Three-photon Rabi model with a Kerr term: bounds on ⟨σz⟩

A doublet (σz = ±1, σ₊ = σ₋† = |↑⟩⟨↓|) couples to an untruncated oscillator a. In units of a's quantum,
H = a†a + σz + 0.25a†²a² + 0.05(a³ + a†³)(σ₊ + σ₋).
Enclose ⟨σz⟩ in the lowest of the states that H connects to |0,↓⟩ (no quanta).

Bounds are rounded outwards (lower ones down, upper ones up), and pivots are rounded down. Widths come from the printed numbers.

a³σ₊ annihilates |0,↓⟩, and a†³σ₊ and a†³σ₋ alternately generate |0,↓⟩, |3,↑⟩, |6,↓⟩, |9,↑⟩, |12,↓⟩, …. In this chain d(n) = ⟨n|H|n⟩ and β(n) = ⟨n−1|H|n⟩², counting sites from 0.
|6j,↓⟩: d(2j) = 6j − 1 + 0.25(6j)(6j−1) = 9j² + 4.5j − 1, β(2j) = 0.0025(6j)(6j−1)(6j−2).
|6j+3,↑⟩: d(2j+1) = (6j+3) + 1 + 0.25(6j+3)(6j+2) = 9j² + 13.5j + 5.5, β(2j+1) = 0.0025(6j+3)(6j+2)(6j+1).
Thus d = −1, 5.5, 12.5, 28, 44, 68.5, 93.5, 127, … and β = 0, 0.015, 0.3, 1.26, 3.3, 6.825, 12.24, 19.95, ….

The lowest state is a trial state for H + εσz, whose lowest level therefore obeys E(ε) ≤ E(0) + ε⟨σz⟩. So E(0) is needed from above, and E(±ε) from below. The state ψ = (50, −1) has Σψ² = 2501 and Σdψ² = −2500 + 5.5 = −2494.5, and the links subtract 2(50√0.015) ≥ 12.24, so ⟨H⟩ ≤ (−2494.5 − 12.24)/2501 ≤ −1.0022. Its own value of σz, (−2500 + 1)/2501 ≈ −0.999, is no bound.

For ε = 0.05, d(2j) = 9j² + 4.5j − 1.05 and d(2j+1) = 9j² + 13.5j + 5.55. For any weight q > 0, a link can lower the energy by at most qψ(n)² + (β/q)ψ(n−1)², by a completed square. So H ≥ diag R, with R(n) = d(n) − q(n) − β(n+1)/q(n+1) and q(0) = 0. The weights q(2j) = 0.25(6j)(6j−1) and q(2j+1) = 0.25(6j+3)(6j+2) give
R(2j) = 9j² + 4.5j − 1.05 − 0.25(6j)(6j−1) − 0.01(6j+1) = 5.94j − 1.06,
R(2j+1) = 9j² + 13.5j + 5.55 − 0.25(6j+3)(6j+2) − 0.01(6j+4) = 5.94j + 4.01.
Beyond site 3, R(n) ≥ R(4) = 10.82 ≥ x = −1.0524, so there the pivots of H − x, eliminated inwards by p(n) = d(n) − x − β(n+1)/p(n+1), are at least q(n). From q(4) = 33, rounding down:
p(3): 29.1024 − 3.3/33 → 29.0024
p(2): 13.5024 − 1.26/29.0024 → 13.4589
p(1): 6.6024 − 0.3/13.4589 → 6.5801
p(0): 0.0024 − 0.015/6.5801 → 0.0001
All are positive, so E(0.05) ≥ −1.0524.

For ε = −0.05, d(2j) = 9j² + 4.5j − 0.95 and d(2j+1) = 9j² + 13.5j + 5.45. The same q gives R(2j) = 5.94j − 0.96 and R(2j+1) = 5.94j + 3.91. Beyond site 3, R(n) ≥ R(4) = 10.92 ≥ x = −0.9525, and from q(4) = 33:
p(3): 28.9025 − 3.3/33 → 28.8025
p(2): 13.5025 − 1.26/28.8025 → 13.4587
p(1): 6.4025 − 0.3/13.4587 → 6.3802
p(0): 0.0025 − 0.015/6.3802 → 0.0001
So E(−0.05) ≥ −0.9525.

Hence ⟨σz⟩ ≥ (−1.0524 + 1.0022)/0.05 = −1.004 (which is trivial) and ⟨σz⟩ ≤ (−1.0022 + 0.9525)/0.05 = −0.994. With more digits in the energies:
last site kept | ε | lower | upper | width/range of σz
1 | ±0.1 | −0.99945 | −0.99911 | 1.7e-4
1 | ±0.01 | −1.0008 | −0.9978 | 0.0015
1 | ±0.001 | −1.014 | −0.985 | 0.015
3 | ±0.1 | −0.999308 | −0.999263 | 2.3e-5
3 | ±0.01 | −0.9992881 | −0.9992835 | 2.3e-6
3 | ±0.001 | −0.99928620 | −0.99928540 | 4.0e-7
5 | ±0.1 | −0.999308 | −0.999263 | 2.3e-5
5 | ±0.01 | −0.9992881 | −0.9992835 | 2.3e-6
5 | ±0.001 | −0.99928610 | −0.99928550 | 3.0e-7

The curvature −E″(0) ≈ 4.4e-4 adds about 4.4e-4|ε| to the width at small ε, while errors in the energies are divided by |ε|. From the row with last site 5 and ε = ±0.001, −0.99928610 ≤ ⟨σz⟩ ≤ −0.99928550.